Completing the square for He₄H⁸⁺ as a square pyramid

Nuclei 1–4 (charge 2) are at height z = 0, 0.7 from the z axis, at azimuths 0°, 90°, 180° and 270°; nucleus 5 (charge 1) is at (0,0,0.8). They are held fixed. An electron in ℝ³, at distances r₁, …, r₅ from them, has H = −½Δ − 2/r₁ − 2/r₂ − 2/r₃ − 2/r₄ − 1/r₅ in atomic units. We bound its ground energy E from below by an inequality that holds point by point.

Bounds are rounded outwards (lower ones down, upper ones up). Gaps, and the percentages of them closed, come from the printed numbers.

For any real vector field F, ‖∇ψ + Fψ‖² ≥ 0 shows that E is at least the infimum of W = V + ½div F − ½|F|², V being H's potential. With unit vectors uᵢ pointing away from the nuclei, div uᵢ = 2/rᵢ. So F = 2u₁ + 2u₂ + 2u₃ + 2u₄ + u₅ cancels V exactly, but reaches |F| = 9 far away and proves only E ≥ −40.5.

The point group C₄v makes the sites within {1–4} equivalent. The distances are
site | to 1 | to 2 | to 3 | to 4 | to 5
1 | 0 | 0.990 | 1.4 | 0.990 | 1.06
5 | 1.06 | 1.06 | 1.06 | 1.06 | 0

Keep those cusps but let F = Σ fᵢuᵢ weaken with tᵢ = rᵢ/(rᵢ + 0.8). Then V + ½div F = Σ [(fᵢ − Zᵢ)/rᵢ + ½uᵢ·∇fᵢ], Zᵢ being the charges. Tuning the coefficients, and then searching among round ones nearby, gives
f₁ = 2 − 3.6t₁ − 5.2t₁² + 4.5t₁(t₂+t₄) − 1.9t₁t₃ + 0.9t₁t₅,
f₅ = 1 − 1.1t₅ − 1.9t₅² + 0.4t₅(t₁+t₂+t₃+t₄),
and the others by symmetry. Far away every t is 1, so Σ fᵢ = 4×1.2 + (−0.4) = 4.4 and W = −9.68. At some nearer points, in floating point, with W from the two rounded columns before it:
point | all tᵢ | all fᵢ | V + ½div F | ½F² | W
centroid | 0.47 0.47 0.47 0.47 0.44 | 0.91 0.91 0.91 0.91 0.47 | −9.978 | 0.058 | −10.036
midway 1–2 | 0.38 0.38 0.58 0.58 0.54 | 1.28 1.28 0.53 0.53 0.27 | −9.051 | 0.625 | −9.676
midway 1–5 | 0.40 0.52 0.58 0.52 0.40 | 1.32 0.67 0.64 0.67 0.58 | −8.735 | 1.185 | −9.920
midway 1–3 | 0.47 0.47 0.47 0.47 0.50 | 0.94 0.94 0.94 0.94 0.35 | −9.907 | 0.061 | −9.968
0.8 beyond 1, seen from the centroid | 0.50 0.67 0.73 0.67 0.69 | 1.54 0.51 0.77 0.51 0.05 | −3.598 | 5.368 | −8.966
At a nucleus W stays finite, but can depend on the direction of approach: −8.62 ± 0.12 at 1 and −8.95 ± 0.73 at 5. The lowest value that a search finds is −10.046, at the distances 0.73, 0.73, 0.73, 0.73, 0.58 from the nuclei. Points prove nothing between them, so interval arithmetic covers space, up to symmetry, with about 70000 boxes, and proves W ≥ −10.05 in all of them and beyond. Hence E ≥ −10.05.

W is concave in the coefficients, so tuning them is a convex problem. The proved floors below come from unrounded coefficients, tuned with a penalty on their size and a margin far away to spare boxes; the last column is the optimum without those, on sample points and uncertified. If ten million boxes give no proof, the penalty is raised, and the table counts only the last try. Gaps are measured from the top of −9.7645 ≤ E ≤ −9.7603, which 18 Sturmian shells give in 3.2 s.
terms in fᵢ | coefficients | E ≥ | gap/(−E) | boxes | time | optimum
tᵢ | 2 | −15.8 | 62% | 1000 | 1.3 s | −15.7
up to tᵢ² | 4 | −14.5 | 49% | 2000 | 0.4 s | −14.2
up to tᵢ⁴ | 8 | −11.1 | 14% | 20000 | 0.9 s | −11.0
up to tᵢ², tᵢtⱼ | 8 | −10.05 | 3.0% | 100000 | 1.9 s | −10.02
up to tᵢ³, tᵢtⱼ | 10 | −9.91 | 1.5% | 200000 | 3.0 s | −9.89
up to tᵢ⁴, tᵢtⱼ, tᵢ²tⱼ, tᵢtⱼ² | 20 | −9.813 | 0.54% | 3000000 | 17 s | −9.812

From the optimum −14.2, two more powers of tᵢ close 72% of the gap, and the products tᵢtⱼ instead close 94%. In the second row, 73% of the optimum's Lagrange multipliers sit within 0.04 of {1–4}, where W swings over −10.78 ± 3.45 with the direction. With the products that swing is ± 0.08. Leaving out one product and its symmetric partners lowers the optimum −10.02 to −10.55 for t₁t₅ (1.06 apart), −10.29 for t₁t₂ (0.990 apart) and −10.10 for t₁t₃ (1.4 apart).